An organic radical with 17 nuclei, in a field

An electron spin 1/2 has H = 100 Sᶻ + Σ A S·I (model values, MHz) with 1 × ¹⁹F (I = 1/2, A = 40), 6 × ¹H (I = 1/2, A = 8), 4 × ¹³C (I = 1/2, A = −5), 2 × ¹⁹F (I = 1/2, A = −15) and 4 × ¹H (I = 1/2, A = −30). Bound the lowest energy E at M = Sᶻ + Σ Iᶻ = −4, 0 and 3.

Bounds are rounded outwards (lower ones down, upper ones up), and the pieces' minima and the coefficients in Hψ/ψ are rounded down. Gains and percentages come from the printed bounds.

A star of bonds has no sign problem, so by Perron–Frobenius each group's total spin K is maximal in the lowest state, K = (1/2, 3, 2, 1, 2). Give each a piece A S·K + βSᶻ − μm, with m = Sᶻ + Kᶻ. These sum to H − μM if Σβ = 100 + 4μ, and then E ≥ μM + the sum of their minima. Their lower Breit–Rabi levels are −A/4 − μm − ½√(A²(K+½)² + 2Aβm + β²), or AK/2 ± β/2 − μm in the stretched states m = ±(K+½). With μ = 0, β = (80, 20, 0, 0, 0) gives E ≥ −54.722 − 24.272 − 5.000 − 7.500 − 30.000 = −121.494 at every M.

Barta's bound is E ≥ min Hψ/ψ for any ψ > 0, with the off-diagonal elements made negative. View a group as 2K qubits with n up, and take ψ = Π zⁿ. To the diagonal energy, flip-flops add −Σ|A|z(2K − n)/2 with the electron up, and −Σ|A|n/(2z) with it down.

M = −4. The basis state Sᶻ = −1/2, Kᶻ = (1/2, 1, −2, −1, −2) gives E ≤ −(100 + 40×1/2 + 8×1 + 5×2 + 15×1 + 30×2)/2 = −106.5. With μ = −3.4 the minima are:
  A = 40, β = 72, at m = 0: −10 − ½√(40² + 72²) ≥ −51.183
  A = 8, β = 46, at m = 1/2: −2 + 1.7 − ½√(28² + 368 + 46²) ≥ −28.884
  A = −5, β = −9, at m = −5/2 (stretched): −5 + 4.5 − 8.5 ≥ −9.000
  A = −15, β = −8, at m = −3/2 (stretched): −7.5 + 4 − 5.1 ≥ −8.600
  A = −30, β = −14.6, at m = −3/2: 7.5 − 5.1 − ½√(75² − 1314 + 14.6²) ≥ −31.231
So E ≥ −51.183 − 28.884 − 9.000 − 8.600 − 31.231 + 13.6 = −115.298. With z = (3, 2.4, 0.31, 0.57, 0.79), Hψ/ψ is at least:
  electron up, Σn = 4: −106.15 + 80n₁ + 13.6n₂ − 1.725n₃ − 3.225n₄ − 3.15n₅, least at (0, 0, 0, 2, 2): −118.9
  electron down, Σn = 5: −70.5 − 26.667n₁ − 5.667n₂ − 5.565n₃ − 5.658n₄ − 3.988n₅, least at (1, 4, 0, 0, 0): −119.835
So E ≥ −119.835 by Barta. Diagonalizing 125 states certifies [−110.357, −110.356], with ⟨Kᶻ⟩ ≈ (0.46, 0.95, −1.99, −0.99, −1.96).

M = 0. The basis state Sᶻ = −1/2, Kᶻ = (1/2, 3, 0, −1, −2) gives E ≤ −(100 + 40×1/2 + 8×3 + 15×1 + 30×2)/2 = −109.5. With μ = 1.6 the minima are:
  A = 40, β = 65.5, at m = 0: −10 − ½√(40² + 65.5²) ≥ −48.374
  A = 8, β = 12, at m = 5/2: −2 − 4 − ½√(28² + 480 + 12²) ≥ −24.762
  A = −5, β = 14.4, at m = −3/2: 1.25 + 2.4 − ½√(12.5² + 216 + 14.4²) ≥ −8.388
  A = −15, β = 5.7, at m = −3/2 (stretched): −7.5 − 2.85 + 2.4 ≥ −7.950
  A = −30, β = 8.8, at m = −5/2 (stretched): −30 − 4.4 + 4 ≥ −30.400
So E ≥ −48.374 − 24.762 − 8.388 − 7.950 − 30.400 = −119.874. With z = (2.4, 2.4, 2.4, 1.2, 1.1), Hψ/ψ is at least:
  electron up, Σn = 8: −143.1 + 68n₁ + 13.6n₂ + 3.5n₃ + 1.5n₄ + 1.5n₅, least at (0, 0, 2, 2, 4): −127.1
  electron down, Σn = 9: −70.5 − 28.334n₁ − 5.667n₂ + 1.458n₃ + 1.25n₄ + 1.363n₅, least at (1, 6, 0, 2, 0): −130.336
So E ≥ −130.336 by Barta. Diagonalizing 262 states certifies [−112.820, −112.819], with ⟨Kᶻ⟩ ≈ (0.47, 2.97, −0.03, −0.98, −1.96).

M = 3. The basis state Sᶻ = −1/2, Kᶻ = (1/2, 3, 2, 0, −2) gives E ≤ −(100 + 40×1/2 + 8×3 − 5×2 + 30×2)/2 = −97. With μ = 3 the minima are:
  A = 40, β = 54, at m = 0: −10 − ½√(40² + 54²) ≥ −43.601
  A = 8, β = 6, at m = 5/2: −2 − 7.5 − ½√(28² + 240 + 6²) ≥ −25.779
  A = −5, β = 21, at m = 3/2: 1.25 − 4.5 − ½√(12.5² − 315 + 21²) ≥ −11.651
  A = −15, β = 13, at m = −3/2 (stretched): −7.5 − 6.5 + 4.5 ≥ −9.500
  A = −30, β = 18, at m = −5/2 (stretched): −30 − 9 + 7.5 ≥ −31.500
So E ≥ −43.601 − 25.779 − 11.651 − 9.500 − 31.500 + 9 = −113.031. With z = (2.4, 2.9, 7.3, 3.1, 1.5), Hψ/ψ is at least:
  electron up, Σn = 11: −256.6 + 68n₁ + 15.6n₂ + 15.75n₃ + 15.75n₄ + 7.5n₅, least at (0, 6, 1, 0, 4): −117.25
  electron down, Σn = 12: −70.5 − 28.334n₁ − 5.38n₂ + 2.157n₃ + 5.08n₄ + 5n₅, least at (1, 6, 4, 0, 1): −117.486
So E ≥ −117.486 by Barta. Diagonalizing 175 states certifies [−102.031, −102.030], with ⟨Kᶻ⟩ ≈ (0.46, 2.96, 1.96, −0.15, −1.77).

Each bound's distance from the upper end of E's enclosure, relative to that end's gain below the basis state. The last two bounds optimize a log ψ that is quadratic in the n's:
M | gain | pieces | Barta | quadratic, lower | quadratic, upper
−4 | 3.856 | 128% | 246% | −110.97 (16%) | −110.323 (0.86%)
0 | 3.319 | 213% | 528% | −113.88 (32%) | −112.804 (0.45%)
3 | 5.03 | 219% | 307% | −103.94 (38%) | −101.997 (0.66%)